Spin-3/2 Ising model on the breathing pyrochlore lattice, with J₁, J₂, J₃ and D

The infinite breathing pyrochlore lattice has sites (0,0,0), (2,2,0), (2,0,2), (0,2,2), repeated with periods (5,5,0), (5,0,5) and (0,5,5), with metric R² = x² + y² + z². Each site has a doubled spin S = ±1 or ±3, and H = Σ J SᵢSⱼ + Σ D Sᵢ², counting each pair once, with couplings labelled by symmetry class.

class | R² | example | pairs per site
1 | 8 | (0,0,0) to (2,2,0) | 3/2
2 | 18 | (−3,−3,0) to (0,0,0) | 3/2
3 | 38 | (0,0,0) to (5,−3,2) | 6

Bound the ground-state energy per site, E₀, for (J₁, J₂, J₃, D) = (−3, −1, 1, −1), (3, 1, −1, −1), (4, −1, 1, 6) and (−12, −6, 11, 38).

With spatial averages Q = ⟨S²⟩ and C = ⟨SᵢSⱼ⟩, the energy per site is E = (3/2)J₁C₁ + (3/2)J₂C₂ + 6J₃C₃ + DQ. An inequality that holds in every state of a small cluster can be averaged over all the cluster's symmetry images. That makes it a linear constraint on these moments in any configuration, periodic or not. Below, a, b, c, … are the values on a cluster's sites, in order, and brackets give the classes of their pairs. Each step adds a constraint that the last optimum violates, and minimizes E again. The steps were picked from a wider search, with the final certificate known.

For (−3, −1, 1, −1), E = −Q − (9/2)C₁ − (3/2)C₂ + 6C₃. Term by term, E ≥ −117 at the moments (Q, C₁, C₂, C₃) = (9, 9, 9, −9).
On the equilateral triangle a (−5,2,−3), b (0,0,0), c (−3,5,2) [all pairs in class 3], ⟨(a+b+c)²⟩ = 3Q + 6C₃ ≥ 1, as the sum is odd, so L₁ = −1 + 3Q + 6C₃ ≥ 0. It was −28 at the last optimum; now linear programming gives E ≥ −89 at (9, 9, 9, −13/3).
On the triangle a (−3,−3,0), b (0,0,0), c (2,0,2) [bc in class 1; ab in 2; ac in 3], (a−3b+3c)² ≥ 1 gives L₂ = −1 + 19Q − 18C₁ − 6C₂ + 6C₃ ≥ 0. It was −72; now E ≥ −71 at (9, 9, −3, −13/3).
On the sites of L₁, ab + ac + bc ≥ −9 in all 4³ states, so L₃ = 3 + C₃ ≥ 0. It was −4/3; now E ≥ −65 at (9, 9, −5/3, −3).
On the sites of L₂, −ab + ac − bc ≥ −9 in all 4³ states, so L₄ = 9 − C₁ − C₂ + C₃ ≥ 0. It was −4/3; now E ≥ −63 at (9, 9, −3, −3).
The certificate is E + 63 = (9/2)L₃ + (3/2)L₄ + (9 − Q) + 3(9 − C₁), in which no term is negative. From above, a search of periodic cells suggests S = −3 where y ≡ 0 mod 2; otherwise S = +3 (8-site cell). Per cell SᵢSⱼ sums to 108 over 12, −36 over 12 and −144 over 48 pairs, which matches the optimum, so E₀ = −63.
Relative to the ordering energy (a uniformly random configuration’s energy minus this one’s), −5 + 63 = 58, the gap went 93%, 45%, 14%, 3.4%, 0, and dropping one constraint reopens it to 10% (L₃) or 3.4% (L₄). The simpler choice of S = −3 everywhere has moments (9, 9, 9, 9), so the certificate's nonzero term is L₃ = 12, and it lies (9/2)·12 = 54 above the lower bound.

For (3, 1, −1, −1), E = −Q + (9/2)C₁ + (3/2)C₂ − 6C₃. With L₁ to L₄, E ≥ −117 at (9, −9, −9, 9).
On (0,0,0), (2,2,0), (5,−3,2) [ab in 1; ac, bc in 3], (a+b−c)² ≥ 1 gives L₅ = −1 + 3Q + 2C₁ − 4C₃ ≥ 0. It was −28; now E ≥ −75 at (9, −9, −9, 2).
On (−3,0,−3), (−3,−3,0), (0,0,0) [all pairs in class 2], (a+b+c)² ≥ 1 gives L₆ = −1 + 3Q + 6C₂ ≥ 0. It was −28; now E ≥ −68 at (9, −9, −13/3, 2).
On (0,0,0), (2,2,0), (2,0,2) [all pairs in class 1], (a+b+c)² ≥ 1 gives L₇ = −1 + 3Q + 6C₁ ≥ 0. It was −28; now E ≥ −61 at (9, −13/3, −13/3, 13/3).
On the sites of L₅, ab − ac − bc ≥ −9 in all 4³ states, so L₈ = 9 + C₁ − 2C₃ ≥ 0. It was −4; now E ≥ −49 at (9, −13/3, −13/3, 7/3).
On the regular tetrahedron a (0,0,0), b (2,2,0), c (2,0,2), d (0,2,2) [all pairs in class 1], ⟨(a+b+c+d)²⟩ = 4Q + 12C₁, so L₉ = Q + 3C₁ ≥ 0. It was −4; now E ≥ −47 at (9, −3, −13/3, 3).
On (−5,2,−3), (−3,−3,0), (0,0,0) [bc in 2; ab, ac in 3], −ab − ac + bc ≥ −9 in all 4³ states, so L₁₀ = 9 + C₂ − 2C₃ ≥ 0. It was −4/3; now E ≥ −45 at (9, −3, −3, 3).
The certificate is E + 45 = (3/2)L₈ + L₉ + (3/2)L₁₀ + 2(9 − Q). Take S = −3 where 2x + y ≡ 0, 6, 7, 9 mod 10; otherwise S = +3 (8-site cell). Per cell SᵢSⱼ sums to −36 over 12, −36 over 12 and 144 over 48 pairs, which matches the optimum, so E₀ = −45.
Relative to the ordering energy, −5 + 45 = 40, the gap went 180%, 75%, 58%, 40%, 10%, 5.0%, 0, and dropping one constraint reopens it to 15% (L₈), 10% (L₉) or 5.0% (L₁₀). For general couplings the multipliers are (−3J₂ − 6J₃)/2 on L₈, (J₁ + J₂ + 2J₃)/2 on L₉, 3J₂/2 on L₁₀ and (J₁ + J₂ + 2J₃ − 2D)/2 on (9 − Q). Varying J₃ alone, the proof holds for −2 ≤ J₃ ≤ −1/2. Below −2 the structure is beaten by S = −3 everywhere, with moments (9, 9, 9, 9).

For (4, −1, 1, 6), E = 6Q + 6C₁ − (3/2)C₂ + 6C₃. With L₁ to L₁₀, E ≥ −449/46 at (55/23, −55/69, 605/69, −71/69).
On (−3,−3,0), (0,0,0) [in class 2], ⟨(b−a)²⟩ = 2Q − 2C₂, so L₁₁ = Q − C₂ ≥ 0. It was −440/69; now E ≥ −13/6 at (19/3, −19/9, 19/3, −3).
On a (−3,0,−3), b (0,0,0), c (−5,5,0), d (−8,0,2), e (0,2,2) [be in 1; ab in 2; ac, ae, cd, ce in 3; ad, bc in a further class 4, with R² = 50; bd, de in a further class 6, with R² = 68], ⟨(2a−b+2c+d+e)²⟩ = 11Q − 2C₁ − 4C₂ + 20C₃ ≥ 1, so L₁₂ = −1 + 11Q − 2C₁ − 4C₂ + 20C₃ ≥ 0. It was −112/9; now E ≥ 1/2 at (1, −1/3, 1, −1/3).
The certificate is E − 1/2 = (2/7)L₁ + (15/7)L₉ + (9/14)L₁₁ + (3/14)L₁₂. Take S = −1 where y ≡ 0, 7 mod 10; otherwise S = +1 (8-site cell). Per cell SᵢSⱼ sums to −4 over 12, 12 over 12 and −16 over 48 pairs, which matches the optimum, so E₀ = 1/2.
Relative to the ordering energy, 30 − 1/2 = 59/2, the gap went 35%, 9.0%, 0, and dropping one constraint reopens it to 20% (L₉), 6.4% (L₁₁) or 9.0% (L₁₂). Dropping just L₁ costs nothing. As C₃ = −1/3 − (23/42)L₁ + (1/7)L₉ − (6/7)L₁₁ + (3/14)L₁₂, any configuration within ε of E₀ has −1/3 − (23/12)ε ≤ C₃ ≤ −1/3 + ε.

For (−12, −6, 11, 38), E = 38Q − 18C₁ − 9C₂ + 66C₃. With L₁ to L₁₂, E ≥ −169/3 at (19/3, 53/9, −7/9, −3).
On a (−3,0,−3), b (−5,2,−3), c (0,0,0), d (−5,5,0), e (0,2,2), f (−3,5,2) [ab, ce, df in 1; ac, bd, ef in 2; ad, ae, bc, bf, cf, de in 3; af, be, cd in 4], ⟨(a−b−c+d+e−f)²⟩ = 6Q − 6C₁ − 6C₂ + 12C₃ − 6C₄, so Q − C₁ − C₂ + 2C₃ − C₄ ≥ 0. On a (0,−3,−3), b (5,2,−3), c (0,0,0), d (2,2,0), e (5,−3,2), f (2,0,2) [cd, cf, df in 1; ac, bd, ef in 2; ad, af, bc, bf, ce, de in 3; ab, ae, be in 4], ⟨(2a+2b+c+d+2e+f)²⟩ = 15Q + 6C₁ + 12C₂ + 24C₃ + 24C₄ ≥ 1, so −1 + 15Q + 6C₁ + 12C₂ + 24C₃ + 24C₄ ≥ 0. Adding these two with weights 24 and 1 cancels C₄ and leaves L₁₃ = −1 + 39Q − 18C₁ − 12C₂ + 72C₃ ≥ 0. It was −200/3; now E ≥ −143/73 at (601/73, 9, −865/219, −625/219).
On (0,0,0), (2,2,0) [in class 1], ⟨(a−b)²⟩ = 2Q − 2C₁, so L₁₄ = Q − C₁ ≥ 0. It was −56/73; now E ≥ −7/9 at (73/9, 73/9, −35/9, −3).
On the regular tetrahedron a (0,−3,−3), b (−3,0,−3), c (−3,−3,0), d (0,0,0) [all pairs in class 2], ⟨(a+b+c+d)²⟩ = 4Q + 12C₂, so L₁₅ = Q + 3C₂ ≥ 0. It was −32/9; now E ≥ 1 at (1, 1, −1/3, −1/3).
The certificate is E − 1 = (11/12)L₁₃ + (3/2)L₁₄ + (2/3)L₁₅ + (1/12)(−1 + Q). Take S = −1 where y ≡ 0 mod 2; otherwise S = +1 (8-site cell). Per cell SᵢSⱼ sums to 12 over 12, −4 over 12 and −16 over 48 pairs, which matches the optimum, so E₀ = 1.
Relative to the ordering energy, 190 − 1 = 189, the gap went 30%, 1.6%, 0.94%, 0, and dropping one constraint reopens it to 30% (L₁₃) or 0.94% (L₁₅). Dropping just L₁₄ costs nothing. For general couplings the multipliers are J₃/12 on L₁₃, (−3J₁ − 3J₃)/2 on L₁₄, (3J₂ + 2J₃)/6 on L₁₅ and (18J₁ − 6J₂ − 25J₃ + 12D)/12 on (−1 + Q). Varying D alone, the proof holds for D ≥ 455/12.

The searches whose results were kept took 0.8 s.